Consistent marginals for the transverse-field Ising comb

Each cell n ∈ ℤ has two spins ½, with Pauli matrices (Xₙ, Yₙ, Zₙ) and (X′ₙ, Y′ₙ, Z′ₙ), and

H = Σₙ [−XₙXₙ₊₁ − 0.25 XₙX′ₙ − Zₙ − Z′ₙ].

Bound the ground-state energy per cell, e, by requiring a cluster's density matrix to look translation invariant.

Gaps and percentages come from the printed, rounded numbers, unless stated otherwise.

On the consecutive sites 1, 1′, 2, 2′, 3 (written 1…3), sharing each term equally among its copies gives

K = −(1/2) (X₁X₂ + X₂X₃ + Z′₁ + Z′₂) − (1/8) (X₁X′₁ + X₂X′₂) − (1/3) (Z₁ + Z₂ + Z₃),

whose translates add up to H. The sectors of K begin at −2.3814 for even parity of the number of steps down from all spins up and −2.198 for odd. So e ≥ −2.3814 (bounds are verified and rounded outwards). Averaged over translations, the true state has the same reduced density matrix (marginal) on sites 1, 1′, 2 and on 2, 2′, 3, and minimizing ⟨K⟩ under that condition raises the bound to −2.3551. To see what matters, each row below requires one more operator to have the same mean on all its copies in the cluster. Each was picked for its gain and simplicity, from up to 13 tried at that step.

operator | copies' means in the previous optimal density matrix | e ≥ | part of the full gain so far | lost if only this row is dropped (from unrounded values)
Zₙ | 0.72, 0.59, 0.73 | −2.3568 | 94% | 7%
XₙXₙ₊₁ | 0.669, 0.678 | −2.3558 | 97% | 4%
Z′ₙZₙ₊₁ | 0.644, 0.651 | −2.3554 | 99% | 1%

The multipliers of these conditions add terms that cancel between translates. Rounded, they give the certificate

K′ = −0.7 X₁X₂ − 0.3 X₂X₃ − 0.125 X₁X′₁ − 0.125 X₂X′₂ − 0.3 Z₁ − 0.6 Z₂ − 0.1 Z₃ − 0.5 Z′₁ − 0.5 Z′₂ − 0.1 Z′₁Z₂ + 0.1 Z′₂Z₃.

The sectors of K′ begin at −2.35653 for even parity and −2.35586 for odd. So e ≥ −2.3566. The last row's −2.3554 uses the multipliers before rounding, and the full −2.3551 uses all the conditions, in separate certificates.

On sites 1…4, equal shares give −2.3583, and equal marginals on 1…3 and on 2…4 give −2.3285.

operator | copies' means in the previous optimal density matrix | e ≥ | part of the full gain so far | lost if only this row is dropped (from unrounded values)
Zₙ | 0.74, 0.59, 0.59, 0.75 | −2.3362 | 74% | 94%
XₙXₙ₊₁ | 0.68, 0.60, 0.69 | −2.3293 | 97% | 22%
YₙY′ₙ | −0.098, −0.054, −0.066 | −2.3289 | 99% | 1%

Rounded, the multipliers of these conditions give

K″ = −0.36 X₁X₂ − 0.5 X₂X₃ − 0.14 X₃X₄ − 0.08 X₁X′₁ − 0.09 X₂X′₂ − 0.08 X₃X′₃ − 0.16 Z₁ − 0.5 Z₂ − 0.34 Z₃ − 0.34 Z′₁ − 0.32 Z′₂ − 0.34 Z′₃ − 0.02 Y₁Y′₁ + 0.02 Y₂Y′₂.

The sectors of K″ begin at −2.3291 for even parity and −2.3291 for odd. So e ≥ −2.3291. The last row's −2.3289 uses the multipliers before rounding, and the full −2.3285 uses all the conditions, in separate certificates.

Matrix-product states of bond dimension χ give e ≤ −2.295 (χ = 2) and −2.296 (χ = 4 to 32). The best product state found has −2.2734, so the correlation energy is about 0.0226. The table's three lower bounds impose no condition, equal means for the terms of H, and equal marginals. The gap from the third to −2.296 is given relative to the correlation energy.

best cluster tried of each length | states | no condition | terms of H | marginals | gap | time
1, 1′, 2 | 8 | −2.439 | −2.437 | −2.437 | 624% | 0.03 s
1…2′ | 16 | −2.435 | −2.435 | −2.435 | 615% | 0.03 s
1…3 | 32 | −2.3814 | −2.3556 | −2.3551 | 262% | 0.04 s
1…3′ | 64 | −2.379 | −2.355 | −2.355 | 261% | 0.04 s
1…4 | 128 | −2.3583 | −2.329 | −2.3285 | 144% | 0.2 s
1…4′ | 256 | −2.3565 | −2.3287 | −2.3285 | 144% | 1 s

Hence −2.3285 ≤ e ≤ −2.296. The lower bound comes from the marginals on sites 1…4′, by a separate certificate that is not printed. On sites 1…4′, operators outside H close 0.6% of the gap left at −2.3287.

uncertified mean | optimum on 5 spins | on 8 | trial state
XₙXₙ₊₁ | 0.676 | 0.664 | 0.671
XₙX′ₙ | 0.172 | 0.174 | 0.184
Zₙ | 0.653 | 0.637 | 0.598
Z′ₙ | 0.983 | 0.983 | 0.981
Z′ₙZₙ₊₁ | 0.646 | 0.629 | 0.589

The optimum has entropy 0.03 bits on sites 1…3 but 0.67 on 1, 1′, 2, a drop that no translation-invariant state can have. On 1…4′ the drop is 0.68 bits.

With coefficient g on O = Zₙ + Z′ₙ, equal marginals within sites 1…4 and freshly optimized trial states with χ ≤ 16 give:

g | e ≥ | e ≤ | product state | gap | ⟨O⟩ at the optimum | in the trial state
−0.25 | −1.368125 | −1.368043 | −1.367908 | 61% | 0.828 | 0.826
−0.5 | −1.6226 | −1.6196 | −1.6182 | 214% | 1.173 | 1.146
−1 | −2.3285 | −2.296 | −2.2734 | 144% | 1.620 | 1.579
−1.5 | −3.203 | −3.183 | −3.072 | 18% | 1.838 | 1.867
−2 | −4.1443 | −4.1354 | −4.0002 | 6.6% | 1.917 | 1.929